Smearing bounds for a quantum plasma of three species

Point charges Z fill space on a rigid background of charge density −3/(4πr_s³), with Coulomb forces, in Hartree units. We bound the ground-state energy per particle, ε, at r_s = 0.06, 0.3, 1.5 and 8.

Species | Fixed share | Z | Mass | Statistics
A | 0.1 | 1 | 1 | Fermi, four flavours
B | 0.4 | 3 | 4 | Fermi, two flavours
C | 0.5 | 5 | 5 | Bose

Bounds are rounded outwards (lower ones down, upper ones up) unless marked ≈, and each species' trial energy is rounded up. Gaps come from the printed numbers.

Following Lieb and Narnhofer, smear each charge over a radius R, with a share Q(y) of it within yR. By Newton's theorem that lowers the repulsion, and with the self-energies Z²α/R added the electrostatic energy is positive. Here α = (1 + ∫₀¹Q²/y² dy)/2. The background costs ZβR²/(2r_s³) more, with β = ∫₀¹y² dQ. The best R = r_s∛(Zα/β) bounds the potential energy by −cZ^(5/3)/r_s, where c = (3/2)∛(α²β).

(a) The density ∝ y²(1 + 5y³)(1 − y) has Q = (72/37)y⁵ − (60/37)y⁶ + (225/37)y⁸ − (200/37)y⁹, so Q²/y² = (5184/1369)y⁸ − (8640/1369)y⁹ + (3600/1369)y¹⁰ + (32400/1369)y¹¹ − (55800/1369)y¹² + (24000/1369)y¹³ + (50625/1369)y¹⁴ − (90000/1369)y¹⁵ + (40000/1369)y¹⁶. Then 2α = 1 + 576/1369 − 864/1369 + 3600/15059 + 2700/1369 − 55800/17797 + 12000/9583 + 3375/1369 − 5625/1369 + 40000/23273 = 27792027/23296273, and β = 360/259 − 45/37 + 180/37 − 1800/407 = 1755/2849. So ∛(α/β) = 0.9893 and c ≤ 0.9044.

(b) The density ∝ (1 + y)(1 − y)²/y has Q = (30/7)y² − (20/7)y³ − (15/7)y⁴ + (12/7)y⁵, so Q²/y² = (900/49)y² − (1200/49)y³ − (500/49)y⁴ + (1320/49)y⁵ − (255/49)y⁶ − (360/49)y⁷ + (144/49)y⁸. Then 2α = 1 + 300/49 − 300/49 − 100/49 + 220/49 − 255/343 − 45/49 + 16/49 = 725/343, and β = 15/7 − 12/7 − 10/7 + 60/49 = 11/49. So ∛(α/β) = 1.676 and c ≤ 0.9459.

(c) The density ∝ y²(1 + y³)(1 − y³) has Q = (11/6)y⁵ − (5/6)y¹¹, so Q²/y² = (121/36)y⁸ − (55/18)y¹⁴ + (25/36)y²⁰. Then 2α = 1 + 121/324 − 11/54 + 25/756 = 682/567, and β = 55/42 − 55/78 = 55/91. So ∛(α/β) = 0.9984 and c ≤ 0.9037.

The uniform ball has α = β = 3/5 and c = 9/10, the best of these. Here ⟨Z^(5/3)⟩ = 0.1 + 0.4 × 6.24025 + 0.5 × 14.6201 = 9.90615, which one radius for all would raise to ∛(⟨Z²⟩²⟨Z⟩) = ∛(16.2² × 3.8) = 9.99090. Ideal Fermi seas bound the kinetic energy by (0.1 × 0.0615839 + 0.4 × 0.0615839)/r_s² ≈ 0.0307920/r_s². From above, fermions take the best of a Fermi sea, a polarized one and a polarized determinant of Gaussians on a bcc lattice while bosons take a Bogoliubov state or a bcc crystal of Gaussians. The species are either mixed but independent, or apart in neutral domains, and the table has each one's energy per particle.

r_s | 0.06 | 0.3 | 1.5 | 8
ε ≥, uniform balls of one radius | −141.4 | −29.64 | −5.981 | −1.124
ε ≥, (a) | −140.8 | −29.53 | −5.960 | −1.120
ε ≥, (b) | −147.7 | −30.90 | −6.234 | −1.171
ε ≥, (c) | −140.7 | −29.50 | −5.955 | −1.119
ε ≥, uniform balls with R ∝ ∛Z | −140.1 | −29.38 | −5.931 | −1.114
A mixed | 15.4 (sea) | 0.33 (sea) | −0.045 (polarized) | −0.022 (crystal)
B mixed | −15.3 (sea) | −8.26 (crystal) | −2.139 (crystal) | −0.443 (crystal)
C mixed | −107.3 (crystal) | −30.55 (crystal) | −6.932 (crystal) | −1.370 (crystal)
ε ≤, mixed | −58.2 | −18.54 | −4.326 | −0.864
A apart | 187.3 (sea) | 6.53 (sea) | 0.067 (sea) | −0.045 (crystal)
B apart | −10.7 (sea) | −10.77 (crystal) | −3.018 (crystal) | −0.641 (crystal)
C apart | −116.3 (crystal) | −34.53 (crystal) | −7.914 (crystal) | −1.570 (crystal)
ε ≤, apart | −43.7 | −20.92 | −5.157 | −1.045
best gap/(0.9⟨Z^(5/3)⟩/r_s) | 55% | 28% | 13% | 6.2%